Six protons and nine neutrons in the 0g9/2 shell with a delta force: bounds on the lowest T = 3/2 level

Six protons and nine neutrons occupy one j = 9/2 orbit, a finite basis of 20 states, as in the simplest model of ⁹⁵Pd on a ⁸⁰Zr core. In MeV,
H = −2 n₀ − 0.52 n₁ − 0.48 n₂ − 0.22 n₃ − 0.25 n₄ − 0.18 n₅ − 0.15 n₆ − 0.2 n₇ − 0.08 n₈ − 0.36 n₉,
where n_J counts the pairs of angular momentum J = 0, …, 9 (isospin 1 for even J, 0 for odd). The pair energies are those of an attractive contact force whose spin-triplet strength is 0.5 times its singlet strength, scaled and rounded. Bound E, the lowest of the 126 levels with isospin T = 3/2 and any total spin I.

Bounds are rounded outwards (lower ones down, upper ones up), and the certificate's collected terms down. Gaps and percentages come from the printed numbers.

⟨H⟩ depends only on the mean n_J ≥ 0, so minimizing it under any conditions that every state obeys bounds E from below. There are 15·14/2 = 105 pairs, so E ≥ 105·(−2) = −210. Written as a sum over pairs, T² fixes Y = n₀ + n₂ + n₄ + n₆ + n₈ at T(T + 1)/2 + 3·15·13/8 = 75. These sum rules give −165.60, at n₀ = 75 and n₁ = 30.

The square of the rank-k multipole operator (k = 1, …, 9) can't be negative. Recoupled into pairs, it is G_k = 15 + 2 Σ R_k(J) n_J ≥ 0, with R_k(J) = −10(−1)^J{9/2 9/2 J; 9/2 9/2 k} (a 6j symbol). The isovector one (k ≥ 1) is G′_k = 45 + 2 (Σ_(J even) − 3 Σ_(J odd)) R_k(J) n_J ≥ 0. The five holes form pairs too. In a channel of w = 2J + 1 (singlet) or 3(2J + 1) (triplet) states, reordering the operators counts h_J = n_J + w(1 − 2·15/20) ≥ 0 of them, so n₀ ≥ 3/2, n₁ ≥ 3/2, n₂ ≥ 15/2, n₃ ≥ 7/2, n₄ ≥ 27/2, n₅ ≥ 11/2, n₆ ≥ 39/2, n₇ ≥ 15/2, n₈ ≥ 51/2 and n₉ ≥ 19/2. The SO(5) quasi-spin Casimir gives n₀ = [(15 − v)(11 − v)/4 + t(t + 1) − 15/4]/10 at seniority v and reduced isospin t. State counting allows (v, t) = (1, 1/2), (3, 3/2), (3, 1/2) and (5, 3/2), with n₀ = 16/5, 12/5, 21/10 and 3/2, so n₀ ≤ 16/5.

Of these 29 inequalities the minimum violates 17. Each step imposes the violated one that raises the bound most. Only the closest runners-up are named, and bounds come from the unrounded minima.
1. Imposing n₀ ≤ 16/5 gives E ≥ −56.47, at n₀ = 16/5, n₁ = 30 and n₂ = 359/5. In its place, G′₉ (which was −252) would give −62.65, G₉ (which was −86) would give −85.30 and G₃ (which was −180) would give −88.16.
2. G′₉ = 45 − (92378 n₀ + 226746 n₁ + 50388 n₂ + 81396 n₃ + 11628 n₄ + 11628 n₅ + 969 n₆ + 513 n₇ + 19 n₈ + 3 n₉)/46189 is −187 there. Imposing G′₉ ≥ 0 gives E ≥ −40.78, at n₀ = 16/5, n₂ ≈ 24.46, n₄ ≈ 47.34 and n₉ = 30. In its place, G₁ (which was −175) would give −41.39, n₈ ≥ 51/2 would give −46.27 and G₃ (which was −87) would give −48.03.
3. G′₁ = 45 − (198 n₀ − 570 n₁ + 174 n₂ − 450 n₃ + 118 n₄ − 234 n₅ + 30 n₆ + 78 n₇ − 90 n₈ + 486 n₉)/99 is −208 there. Imposing G′₁ ≥ 0 gives E ≥ −33.82, at n₀ = 16/5, n₂ ≈ 16.07, n₄ ≈ 55.73, n₅ ≈ 27.96 and n₉ ≈ 2.04. In its place, G₉ (which was −30) would give −35.03.
4. G₉ = 15 − (92378 n₀ − 75582 n₁ + 50388 n₂ − 27132 n₃ + 11628 n₄ − 3876 n₅ + 969 n₆ − 171 n₇ + 19 n₈ − n₉)/46189 is −20.6 there. Imposing G₉ ≥ 0 gives E ≥ −31.18, at n₀ = 16/5, n₁ ≈ 3.53, n₄ ≈ 63.24, n₅ ≈ 20.48, n₆ = 565/66 and n₉ ≈ 5.99. In its place, G₁ (which was −105) would give −32.16.
5. G₁ = 15 − (198 n₀ + 190 n₁ + 174 n₂ + 150 n₃ + 118 n₄ + 78 n₅ + 30 n₆ − 26 n₇ − 90 n₈ − 162 n₉)/99 is −82.5 there. Imposing G₁ ≥ 0 gives E ≥ −29.72, at n₀ = 16/5, n₁ ≈ 4.00, n₂ ≈ 14.05, n₅ ≈ 11.28, n₆ ≈ 36.21, n₈ ≈ 21.53 and n₉ ≈ 14.71. In its place, n₈ ≥ 51/2 would give −30.12.
6. Imposing n₇ ≥ 15/2 gives E ≥ −29.37, at n₀ = 16/5, n₁ ≈ 4.22, n₂ ≈ 14.05, n₅ ≈ 6.71, n₆ ≈ 36.21, n₇ = 15/2, n₈ ≈ 21.53 and n₉ ≈ 11.56. In its place, G₅ (which was −13) would give −29.43.
7. G₃ = 15 − (6006 n₀ + 4550 n₁ + 2093 n₂ − 555 n₃ − 2429 n₄ − 2709 n₅ − 1120 n₆ + 1568 n₇ + 2940 n₈ − 1764 n₉)/3003 is −6.23 there. Imposing G₃ ≥ 0 gives E ≥ −28.93, at n₀ = 16/5, n₁ ≈ 4.90, n₂ ≈ 11.09, n₅ ≈ 5.71, n₆ ≈ 42.74, n₇ = 15/2, n₈ ≈ 17.97 and n₉ ≈ 11.88. In its place, n₃ ≥ 7/2 would give −29.23.
8. Imposing n₃ ≥ 7/2 gives E ≥ −28.79, at n₀ = 16/5, n₁ ≈ 3.80, n₂ ≈ 11.09, n₃ = 7/2, n₅ ≈ 2.78, n₆ ≈ 42.74, n₇ = 15/2, n₈ ≈ 17.97 and n₉ ≈ 12.42. In its place, G₅ (which was −4.7) would give −28.83.
9. Imposing n₅ ≥ 11/2 gives E ≥ −28.37, at n₀ = 16/5, n₁ ≈ 2.07, n₂ ≈ 12.57, n₃ = 7/2, n₅ = 11/2, n₆ ≈ 39.12, n₇ = 15/2, n₈ ≈ 20.12 and n₉ ≈ 11.43. In its place, G₇ (which was −2.8) would give −28.62.
10. Imposing n₄ ≥ 27/2 gives E ≥ −28.34, at n₀ = 16/5, n₁ ≈ 2.0731, n₂ ≈ 9.7809, n₃ = 7/2, n₄ = 27/2, n₅ = 11/2, n₆ ≈ 21.8459, n₇ = 15/2, n₈ ≈ 26.6733 and n₉ ≈ 11.4269. In its place, G₆ (which was −22) would give −28.34.
Now all 29 hold, and G′₉ and G′₁ are no longer tight. For a certificate, subtract the conditions with rounded multipliers, collect terms, and give all 105 pairs the lowest coefficient:
H ≥ H − 1.319 (16/5 − n₀) − 0.148 G₉ − 0.09306 G₁ − 0.3249 h₇ − 0.03391 G₃ − 0.36 h₃ − 0.3825 h₅ − 0.002095 h₄ − 0.4009 (Y − 75)
≥ 27.55093 − 0.53196 n₀ − 0.53221 n₁ − 0.53226 n₂ − 0.53221 n₃ − 0.53225 n₄ − 0.53219 n₅ − 0.53225 n₆ − 0.53219 n₇ − 0.53225 n₈ − 0.53221 n₉
≥ 27.55093 − 105·0.53226 ≥ −28.34.
Leaving out one group at a time, the linear program falls to −29.66 without the odd-rank G_k, to −28.97 without seniority and to −28.93 without the hole pairs, and can spare the G′_k or the even-rank G_k.

Trial states in this sector bound E from above. The one of seniority 1, with n_J ≈ 3.20, 1.64, 8.16, 3.82, 14.69, 6.00, 21.21, 8.18, 27.74, 10.36, gives E ≤ −27.52. The best T = 3/2 vector in 146 determinants (90 ms), with n_J ≈ 3.17, 1.71, 8.25, 3.79, 14.72, 5.91, 21.18, 8.07, 27.68, 10.52, gives E ≤ −27.56. The best vector's excess of 0.78 MeV over −28.34 comes from the certificate's terms (multiplier times value in the unrounded state), led by 0.3249·0.568 for h₇ (24%), 0.3825·0.409 for h₅ (20%), 0.148·1.04 for G₉ (20%), 0.36·0.293 for h₃ (14%) and 0.09306·1.00 for G₁ (12%).

For O of the form a†a†a† (T1) or a†a†a (T2), the three-body terms of O†O + OO† ≥ 0 cancel, which leaves 49 matrix conditions on the n_J, of size ≤ 10. Step 10 violates eleven, above all T2 at rank 11/2 and isospin 1/2. That one implies −67 n₀ + 113 n₁ − 41 n₂ + 125 n₃ − 9 n₄ + 43 n₅ + n₆ + 17 n₇ + 11 n₈ − 54 n₉ ≥ 0, where step 10 has −3.0, and this cut alone gives −28.34. With all 49, a minimum (uncertified) has n_J ≈ 3.20, 2.27, 8.96, 3.50, 14.84, 5.50, 20.74, 7.50, 27.26, 11.23.
conditions | E ≥ | gap | time
sum rules | −165.60 | 4895% | <1 ms
linear program | −28.34 | 28% | 5 ms
+ T1 | −28.34 | 28% | 30 ms
+ T2 | −28.19 | 22% | 90 ms
Gaps to the upper bound are shares of the 2.82 MeV of binding below −24.74, the mean energy of all T = 3/2 states. So −28.19 ≤ E ≤ −27.56 MeV, with the lower bound from the T2 row, whose own certificate isn't printed.

At fixed I, Σ J(J + 1) n_J is fixed too, and each spin gets its own two lower bounds and upper bound. Here are eight of them.
I | levels | linear program | + T1, T2 | E ≤
1/2 | 3 | −26.88 | −26.64 | −25.67
3/2 | 7 | −27.27 | −27.06 | −26.14
5/2 | 9 | −27.25 | −27.03 | −26.23
7/2 | 11 | −27.22 | −27.00 | −26.31
9/2 | 13 | −28.24 | −28.07 | −27.56
11/2 | 13 | −27.15 | −26.92 | −26.20
13/2 | 13 | −27.09 | −26.86 | −26.23
15/2 | 12 | −27.02 | −26.79 | −26.05
The lowest T = 3/2 level lies at or below −27.56. Run on all 17 possible spins, listed or not, the linear program proves that it has I = 9/2, the least bound among the rest being −27.27 at I = 3/2. The least of all the spins' bounds, at I = 9/2, sharpens the result to E ≥ −28.07 MeV.